Ground state of 17 particles with the Yukawa repulsion exp(−2r)/r on a prolate spheroid

17 identical classical particles lie on the spheroid ρ² + (z/2)² = 1 (ρ is the distance from the z axis). Each of the 136 pairs adds v = exp(−2r)/r, with r the straight-line distance. Enclose the lowest energy E₀ over all configurations.

Bounds are rounded outwards (lower ones down, upper ones up). Gaps come from the printed bounds, and shares of the gap are rounded so that they add up.

The tangent in r² at r = 2.92 gives v ≥ 0.0044031 − 0.00039958r² (rounded outwards). All points lie in a ball of squared radius 4, so Σ_pairs r² ≤ 1156, and E₀ ≥ 0.13. A regular 17-gon at ρ = 1 has the distances 0.367, 0.722, 1.053, 1.347, 1.596, 1.79, 1.924, 1.991. Unrounded, they give v = 1.30, 0.326, 0.116, 0.0501, 0.0257, 0.0156, 0.0111, 0.00936, so E₀ ≤ 31.6.

The best of 600 numerical descents (point group C2), with its particles grouped by place on the meridian, and with distances and energies from the unrounded positions:
particles | ρ | z | azimuths φ (°) | nearest r | Σv within
1 | 0.109 | 1.988 | 129 | 0.986 | 0
3 | 0.72 to 0.81 | 1.17 to 1.4 | 0 160 252 | 0.99 to 1.07 | 0.198
1 | 0.883 | 0.937 | 84 | 1.075 | 0
1 | 0.961 | 0.552 | 307 | 1.105 | 0
2 | 0.988 | 0.3 to 0.32 | 20 209 | 1.093 | 0.010
1 | 1 | 0 | 142 | 1.145 | 0
2 | 0.988 | −0.32 to −0.3 | 75 263 | 1.093 | 0.010
1 | 0.961 | −0.552 | 337 | 1.105 | 0
1 | 0.883 | −0.937 | 200 | 1.075 | 0
3 | 0.72 to 0.81 | −1.4 to −1.17 | 32 124 284 | 0.99 to 1.07 | 0.198
1 | 0.109 | −1.988 | 155 | 0.986 | 0
Pairs between rows add 4.139. The total, verified and rounded up, gives E₀ ≤ 4.555.

Let K(x, x′) = Σ_m K_m(s, s′) cos m(φ − φ′), s being the place on the meridian. If each K_m is a positive semidefinite form in a few functions of s, then Σ_ij K, with i = j included, is a sum of squares. Subtracting it and sharing the one-body terms among the pairs gives E₀ ≥ 136 min [v − 2K(x, x′) + W(x) + W(x′)] with W = −K(x, x)/16. With functions adapted to the trial configuration above, a semidefinite program picks K at sampled positions, and the minimum is then bounded rigorously on small cells that cover all positions. Its dual, the relaxed optimum, is a pair distribution that no configuration need have. The table gives its (uncertified) particle count and mean z in zones cut midway between the rows above, omitting zones with under 0.01 and merging neighbours whose means nearly coincide. Gaps are relative to 17a|v′(a)| = 5.87, with a = 1.07 the median nearest distance.
functions for m = 0, 1, … | relaxed optimum | lower bound | gap | seconds
5 2 1 | 0.69 at 1.86, 3.34 at 1.49, 0.05 at 0.87, 0.14 at 0.54, 2.33 at 0.26, 4.12 at ≈0, 2.01 at −0.27, 0.25 at −0.5, 0.04 at −0.89, 3.34 at −1.49, 0.69 at −1.85 | 2.48 | 35% | 4.3
6 4 2 1 | 0.98 at 1.99, 3.02 at 1.32, 0.96 at 0.95, 0.45 at 0.62, 2.28 at 0.27, 1.79 at −0.02, 2.18 at −0.28, 0.45 at −0.62, 0.88 at −0.92, 3.06 at −1.34, 0.95 at −1.99 | 3.650 | 15% | 4.2
9 6 5 3 2 | 1.05 at 1.97, 2.62 at 1.29, 1.57 at 0.97, 1.43 at 0.49, 3.56 at 0.01, 0.47 at −0.32, 1.05 at −0.54, 1.63 at −0.98, 2.57 at −1.29, 1.05 at −1.97 | 4.435 | 2.0% | 5.3
12 10 8 7 5 3 2 | 0.93 at 1.98, 3.14 at 1.29, 0.87 at 0.98, 1.33 at 0.54, 1.56 at 0.29, 1.42 at −0.01, 1.55 at −0.3, 1.19 at −0.54, 0.77 at −0.93, 3.31 at −1.28, 0.93 at −1.98 | 4.513 | 0.72% | 7.6
13 12 12 11 10 8 7 5 3 1 | 0.99 at 1.97, 3.09 at 1.28, 0.85 at 0.97, 1.5 at 0.54, 1.19 at 0.28, 1.81 at −0.01, 1.09 at −0.28, 1.54 at −0.54, 0.85 at −0.96, 3.1 at −1.28, 0.99 at −1.97 | 4.522 | 0.56% | 14

Of the best kernel's gap of 0.033 (with shares from unrounded values), 29% is the trial's Σ_ij K, led by m = 2 (13%), m = 3 (5%) and m = 1 (4%). Passing from sampled positions to whole cells loses 33%, and the rest is pairs above the minimum.

The number n of particles with |z| < 2 cos(15π/32) ≈ 0.196 is 1 in the trial and 2.49 in the best kernel's relaxed optimum. Adding up the table's zones by their means would give 1.81, but the cut runs through a zone. Once n is fixed, pairs with two, one or no particles there can have separate minima. For n = 1 a new kernel gives 16 × 0.033259 + 120 × 0.033263 ≥ 4.523. One more kernel is made for n = 0 and one for n = 2 to 17 together (34 s in all), and each n takes the best bound from any kernel, the earlier ones included:
n | E, at least
0 to 3 | 4.523
4 to 5 | 4.524
6 to 7 | 4.525
8 to 9 | 4.526
10 to 11 | 4.527
12 to 13 | 4.528
14 to 15 | 4.529
16 | 4.530
17 | 4.531
No value of n is ruled out. In all, 4.523 ≤ E₀ ≤ 4.555, a gap of 0.55% against the tangent's 75%.